Density-matrix bounds for H₂BS⁻ as the B–S bond stretches, (8e, 8o)

The model geometry is planar C2v, with these bond lengths in Å: B–S 1.74; each B–H 1.24. Angle: H1–B–H2 113°. From there B–S is set to r = 1.5, 1.74, 2.1, 2.5, 3, 3.5 and 4.3 Å, the pieces moving rigidly. At each point H is the Coulomb Hamiltonian of 8 electrons in the 8 natural orbitals of a ¹A₁ CASSCF/def2-SVP solution, with 8 inner orbitals (5 a₁, 1 b₁, 2 b₂) kept full. This finite model is defined by its integrals in double precision, and its lower bounds say nothing about the continuum.

Orbitals at 1.74 Å (C2v labels; main atomic weights):
1 (a₁): σ(B–H); H 1s 52%, B 2s 32%
2 (b₂): σ(B–H); H 1s 55%, B 2p 44%
3 (a₁): σ(B–S); S 3p 66%, B 2p 23%
4 (b₁): π(B–S); S 3p 75%, B 2p 25%
5 (b₁): π*(B–S); B 2p 69%, S 3p 24%
6 (a₁): σ*(B–S); B 2s 42%, S 3p 23%, non-valence 10%
7 (a₁): σ*(B–S, B–H); B 2p 34%, H 1s 33%, non-valence 16%
8 (b₂): σ*(B–H); B 2p 43%, H 1s 38%, non-valence 16%

E(r) is H's lowest singlet eigenvalue, in millihartree (mEh) from −423.257 hartree. The correlation energy will mean its depth below the restricted Hartree–Fock solution of H that is reached from Φ, the closed-shell determinant of these orbitals with most weight in that state. How do the lower bounds hold up along this path, and do MP2 or coupled cluster fall below them?

Energy bounds are rounded outwards (lower ones down, upper ones up), and MP2, CCSD and CCSD(T) energies towards E. The bounds' gaps, and the percentages that follow, come from the printed numbers.

⟨H⟩ is linear in the one- and two-electron density matrices (the moments), so its minimum under conditions that every state obeys is a lower bound, here certified in interval arithmetic. The minimizing moments are called the optimum. With annihilators a, occupations n = a†a and their total N, ⟨B†B⟩ ≥ 0 for any linear combination B of monomials aa (D), a†a† (Q) or a†a (G). For aaa (T1) or a†aa (T2), the three-electron terms cancel in ⟨B†B + BB†⟩ ≥ 0. The moments are spin-invariant, and obey the sum rules ⟨X(N − 8)⟩ = ⟨XS_z⟩ = 0 for X = 1 or a†a.

Full CI gives the trial state Ψ (¹A₁), which is numerically exact, so the gaps below are the lower bounds' own slack.
r | natural occupations | weight of Φ | correlation energy | E ≤
1.5 Å | 1.98 1.98 1.98 1.97 0.03 0.02 0.02 0.02 | 0.96 | 63.2 | −16.641
1.74 Å | 1.98 1.98 1.97 1.96 0.04 0.03 0.02 0.02 | 0.95 | 68.2 | −69.135
2.1 Å | 1.98 1.98 1.95 1.94 0.07 0.05 0.02 0.02 | 0.92 | 79.3 | −36.204
2.5 Å | 1.98 1.98 1.91 1.90 0.10 0.10 0.02 0.02 | 0.88 | 90.7 | 26.194
3 Å | 1.98 1.97 1.90 1.78 0.22 0.11 0.02 0.02 | 0.82 | 98.8 | 85.50
3.5 Å | 1.98 1.98 1.97 1.58 0.42 0.04 0.02 0.02 | 0.76 | 115 | 116.93
4.3 Å | 2.00 1.98 1.98 1.27 0.73 0.02 0.02 0.01 | 0.62 | 151 | 132.90

Lower bounds, with each gap as a share of the correlation energy:
r | DQ | DQG | DQG+T1 | DQG+T1+T2
1.5 Å | −277 (412%) | −23.35 (11%) | −18.052 (2.2%) | −16.765 (0.20%)
1.74 Å | −335 (390%) | −78.19 (13%) | −71.28 (3.1%) | −69.356 (0.32%)
2.1 Å | −338 (381%) | −48.44 (15%) | −39.96 (4.7%) | −36.779 (0.73%)
2.5 Å | −372 (439%) | 9.83 (18%) | 19.47 (7.4%) | 24.504 (1.9%)
3 Å | −446 (538%) | 63.2 (23%) | 73.46 (12%) | 80.75 (4.8%)
3.5 Å | −501 (537%) | 93.2 (21%) | 103.52 (12%) | 111.46 (4.8%)
4.3 Å | −573 (467%) | 110.4 (15%) | 125.01 (5.2%) | 130.39 (1.7%)
mean seconds | 0.09 | 0.2 | 0.4 | 2.0

Next is the DQG optimum, uncertified. An eigenvalue is the least value of a condition's mean square over B with coefficients of norm 1 (– if above −10⁻⁵). At 3.5 Å and 4.3 Å another singlet is so close that the optimum may resemble a mixture of states.
r | DQG gap | largest difference from Ψ's occupations | T1 eigenvalue | T2 eigenvalue | gap closed by T1
1.5 Å | 6.709 | 0.0038 | −0.0063 | −0.011 | 79%
1.74 Å | 9.055 | 0.0074 | −0.0066 | −0.011 | 76%
2.1 Å | 12.236 | 0.012 | −0.0090 | −0.014 | 69%
2.5 Å | 16.364 | 0.030 | −0.013 | −0.019 | 59%
3 Å | 22.3 | 0.087 | −0.021 | −0.032 | 46%
3.5 Å | 23.73 | 0.20 | −0.026 | −0.042 | 43%
4.3 Å | 22.5 | 0.46 | −0.034 | −0.046 | 65%

At 1.74 Å, Ψ has the leading weights |22220000⟩ 0.949, |22202000⟩ 0.012, |22111100⟩ 0.0087 (digits are occupations of that point's natural orbitals, in order). The DQG optimum violates T2, for example on orbitals 1, 2 [σ(B–H)] and 5 [π*(B–S)]. Take B₁ = a†₁↓a₅↓a₂↑ and B₂ = a†₂↓a₅↓a₁↑ (braces are anticommutators).
rounded mean of | Ψ | DQG
{B₁†, B₁} = (1−n₁↓)n₂↑n₅↓ + n₁↓(1−n₂↑)(1−n₅↓) = n₁↓ − n₁↓n₂↑ − n₁↓n₅↓ + n₂↑n₅↓ | 0.0074 | 0.0117
{B₂†, B₂} = n₁↑(1−n₂↓)n₅↓ + (1−n₁↑)n₂↓(1−n₅↓) | 0.0046 | −0.0006
{B₁†, B₂} = −[n₅↓ + (1−n₅↓)]a†₂↑a†₂↓a₁↓a₁↑ = −a†₂↑a†₂↓a₁↓a₁↑ | −0.0043 | −0.0053
The last column's −0.0006 for B₂ is already impossible, and the cross term makes it worse. For B = B₁ + 2B₂, ⟨B†B + BB†⟩ = 0.0117 − 4×0.0006 − 4×0.0053 = −0.0119, against 0.0086 in Ψ. Alone, this 2×2 block gives E ≥ −78.07, closing 1.3% of the gap.

That optimum also violates T1, for example on orbitals 1 [σ(B–H)], 4 [π(B–S)] and 5 [π*(B–S)]. For B = a₅↑a₄↑a₁↑, {B†, B} = n₁↑n₄↑n₅↑ + (1−n₁↑)(1−n₄↑)(1−n₅↑) = 1 − n₁↑ − n₄↑ − n₅↑ + n₁↑n₄↑ + n₁↑n₅↑ + n₄↑n₅↑ has the mean 0.0013 in Ψ, but −0.0016 in that optimum. Alone, this inequality gives E ≥ −78.11, closing 0.9% of the gap.

At 3.5 Å, where the DQG gap is largest in mEh, Ψ has the leading weights |22220000⟩ 0.758, |22202000⟩ 0.185, |22111100⟩ 0.020. The DQG optimum violates T1, for example on orbitals 3 [S 3pπ], 4 [σ(B–S)] and 5 [σ*(B–S)]. For B = a₅↑a₄↑a₃↑, {B†, B} = n₃↑n₄↑n₅↑ + (1−n₃↑)(1−n₄↑)(1−n₅↑) = 1 − n₃↑ − n₄↑ − n₅↑ + n₃↑n₄↑ + n₃↑n₅↑ + n₄↑n₅↑ has the mean 0.001 in Ψ, but −0.010 in that optimum. Alone, this inequality gives E ≥ 93.7, closing 2.1% of the gap.

That optimum also violates T2, for example on orbitals 3 [S 3pπ], 4 [σ(B–S)] and 6 [B 2pπ]. Take B₁ = a†₄↓a₄↑a₃↑ and B₂ = a†₆↓a₆↑a₃↑.
rounded mean of | Ψ | DQG
{B₁†, B₁} = n₃↑n₄↑(1−n₄↓) + (1−n₃↑)(1−n₄↑)n₄↓ = n₄↓ + n₃↑n₄↑ − n₃↑n₄↓ − n₄↑n₄↓ | 0.010 | 0.016
{B₂†, B₂} = n₃↑n₆↑(1−n₆↓) + (1−n₃↑)(1−n₆↑)n₆↓ | 0.001 | 0.000
{B₁†, B₂} = [n₃↑ + (1−n₃↑)]a†₄↑a†₆↓a₆↑a₄↓ = a†₄↑a†₆↓a₆↑a₄↓ | 0.003 | 0.019
In the last column B₂ has a mean square of about zero, which by Cauchy–Schwarz leaves no room for such a cross term. For B = B₁ − B₂, ⟨B†B + BB†⟩ = 0.016 + 0.000 − 2×0.019 = −0.022, against 0.005 in Ψ. Alone, this 2×2 block gives E ≥ 93.5, closing 1.3% of the gap.

At 4.3 Å, Ψ has the leading weights |22220000⟩ 0.618, |22202000⟩ 0.356, |21120110⟩ 0.0043. The DQG optimum violates T1, for example on orbitals 1 [S 3pπ], 4 [σ(B–S)] and 5 [σ*(B–S)]. For B = a₅↑a₄↑a₁↑, {B†, B} = n₁↑n₄↑n₅↑ + (1−n₁↑)(1−n₄↑)(1−n₅↑) = 1 − n₁↑ − n₄↑ − n₅↑ + n₁↑n₄↑ + n₁↑n₅↑ + n₄↑n₅↑ has the mean 0.001 in Ψ, but −0.009 in that optimum. Alone, this inequality gives E ≥ 110.9, closing 2.2% of the gap.

MP2, CCSD (iterated from the CISD amplitudes) and CCSD(T) are floating-point values for the same H, on the restricted Hartree–Fock solution that Φ relaxes to. A ? means that the printed bounds do not decide. Unmarked values lie above E.
r | HOMO–LUMO gap (hartree) | MP2 | CCSD | CCSD(T)
1.5 Å | 0.70 | −2.5 | −16.38 | −16.514
1.74 Å | 0.56 | −53.0 | −68.37 | −68.93
2.1 Å | 0.43 | −14.8 | −33.9 | −35.71
2.5 Å | 0.36 | 58.4 | 30.6 | 27.21
3 Å | 0.36 | 128.0 | 89.0 | 87.30
3.5 Å | 0.27 | 165.4 | 119.3 | 117.95
4.3 Å | 0.19 | 193.7 | 135.4 | 131.55 ?
None of the values shown falls below a lower bound.

One point's lower bound and another's upper bound enclose E(4.3 Å) − E(1.74 Å), which the trial energies put at 202.035.
conditions | at least | at most | width over that
DQG | 110.4 − (−69.135) = 179.535 | 132.90 − (−78.19) = 211.09 | 16%
DQG+T1 | 125.01 − (−69.135) = 194.145 | 132.90 − (−71.28) = 204.18 | 5.0%
DQG+T1+T2 | 130.39 − (−69.135) = 199.525 | 132.90 − (−69.356) = 202.256 | 1.4%
DQG proves that 1.74 Å is the lowest of these points in this orbital space, whereas DQ cannot rule out 1.5 Å, 2.1 Å, 2.5 Å, 3 Å, 3.5 Å or 4.3 Å.